Local energies of the spin-1 XXZ bond-alternating chain with rhombic anisotropy

Each cell n ∈ ℤ has spins aₙ and bₙ of length 1 (ħ = 1), and

H = Σₙ [−(aˣₙbˣₙ + aʸₙbʸₙ) − 0.5 aᶻₙbᶻₙ + 1.5 (bˣₙaˣₙ₊₁ + bʸₙaʸₙ₊₁) + 0.75 bᶻₙaᶻₙ₊₁ − 0.25 [(aˣₙ)² − (aʸₙ)² + (bˣₙ)² − (bʸₙ)²]].

Bound the ground-state energy per cell, e, by Barta's inequality with Jastrow functions.

Bounds are rounded outwards (lower ones down, upper ones and ⟨H⟩ up), but a fraction's decimal after ≈ is rounded to the nearest. Gaps come from the printed bounds.

Turning a₁, b₁, a₃, b₃, … by π about z leaves no positive off-diagonal element. The ground state is then nonnegative, so for any ψ > 0, e is an average of the local energy Hψ/ψ per cell over configurations, and at least its minimum. For spins of length s and z component m, put ψ = φ Π √binomial(2s, s + m). A step from m to m ± 1 then contributes s ∓ m in place of a square root. A pattern lists the sites in the order a₁, b₁, a₂, … and repeats. In patterns, +, 0 and − are m = 1, 0 and −1.

For φ = 1 the local energy is −0.25 on ++, −2.75 on +0, −5.75 on +−, −2.5 on 00, −4.75 on ++−− and −4.25 on +0+−, and a search of all patterns finds nothing lower than −5.75.

For φ = Πₙ u^((aᶻₙ)² + (bᶻₙ)²), lowering aᶻₙ and raising bᶻₙ multiplies φ by u^(−2aᶻₙ + 2bᶻₙ + 2); lowering bᶻₙ and raising aᶻₙ₊₁, by u^(−2bᶻₙ + 2aᶻₙ₊₁ + 2); lowering aᶻₙ twice, by 1; lowering bᶻₙ twice, by 1 (with the values before the move).

pattern | local energy | at u = 5/4
++ | −0.25 | −0.2500
+0 | −2.75 | −2.7500
+− | −0.75 − 5u⁻² | −3.9500
00 | −2.5u² | −3.9063
+00− | −1.625 − 1.5u⁻² − 0.75u² | −3.7569

Each piece of the local energy depends on at most two consecutive spins, so a configuration is a path through overlapping words, and the lowest is a cycle. The table shows a few, including the lowest from a search of them all, the pattern +−, so e ≥ −3.95.

For φ = Πₙ u^((aᶻₙ)² + (bᶻₙ)²) v^(bᶻₙaᶻₙ₊₁), lowering aᶻₙ and raising bᶻₙ multiplies φ by u^(−2aᶻₙ + 2bᶻₙ + 2) v^(−bᶻₙ₋₁ + aᶻₙ₊₁); lowering bᶻₙ and raising aᶻₙ₊₁, by u^(−2bᶻₙ + 2aᶻₙ₊₁ + 2) v^(bᶻₙ − aᶻₙ₊₁ − 1); lowering aᶻₙ twice, by v^(−2bᶻₙ₋₁); lowering bᶻₙ twice, by v^(−2aᶻₙ₊₁).

pattern | local energy | at u = 22/21, v = 12/17
++ | 0.25 − 0.5v⁻² | −0.7535
+0 | −1.75 − v | −2.4559
+− | −0.25 − 3u⁻²v − 2u⁻²v² − 0.5v² | −3.3366
00 | −1.5u²v⁻¹ − u² | −3.4297
++−− | −1.25 − 3u⁻²v − 0.5v² | −3.4286
+−−+ | 1.25 − 2u⁻²v⁻² − 0.5v⁻² | −3.4108

With words of four spins, the search finds no cycle below the pattern 00, so e ≥ −3025/882 ≈ −3.4297.

A matrix-product state of bond dimension 32 gives e ≤ −3.095. Each row below optimizes one factor for every product of z components of its type and of even degree. Distances count places in the order above. The factors printed above were simplified, so a row of the same type can do better. A gap is the distance to −3.095 as a fraction of |e| ≈ 3.095.

products | factors | e ≥ | gap | some lowest patterns | ⟨H⟩ in ψ | time
one site | 2 | −3.931 | 27% | +−, 00, −+ | −2.681 | 0.01 s
pairs, distance ≤ 1 | 4 | −3.407 | 10% | +−, 00, −+ | −3.007 | 0.03 s
pairs, distance ≤ 2 | 6 | −3.364 | 8.7% | +−, 00, −+ | −3.061 | 0.01 s
pairs, distance ≤ 3 | 8 | −3.320 | 7.3% | +−, 00, −+ | −3.066 | 0.07 s
degree ≤ 4, distance ≤ 1 | 6 | −3.316 | 7.1% | 00, ++−−, +0−0 | −3.018 | 0.02 s
degree ≤ 4, distance ≤ 2 | 16 | −3.259 | 5.3% | +−, 00, −+ | −3.070 | 0.04 s

So local energies and that state give −3.259 ≤ e ≤ −3.095. The lower bound comes from the optimized factors of the row “degree ≤ 4, distance ≤ 2”, by a separate certificate that is not printed. For comparison, locally translation-invariant density matrices on five spins give e ≥ −3.122 (0.4 s), a gap of 0.027, which is 6.1 times narrower than the 0.164 of local energies. Altogether, with those density matrices, −3.122 ≤ e ≤ −3.095.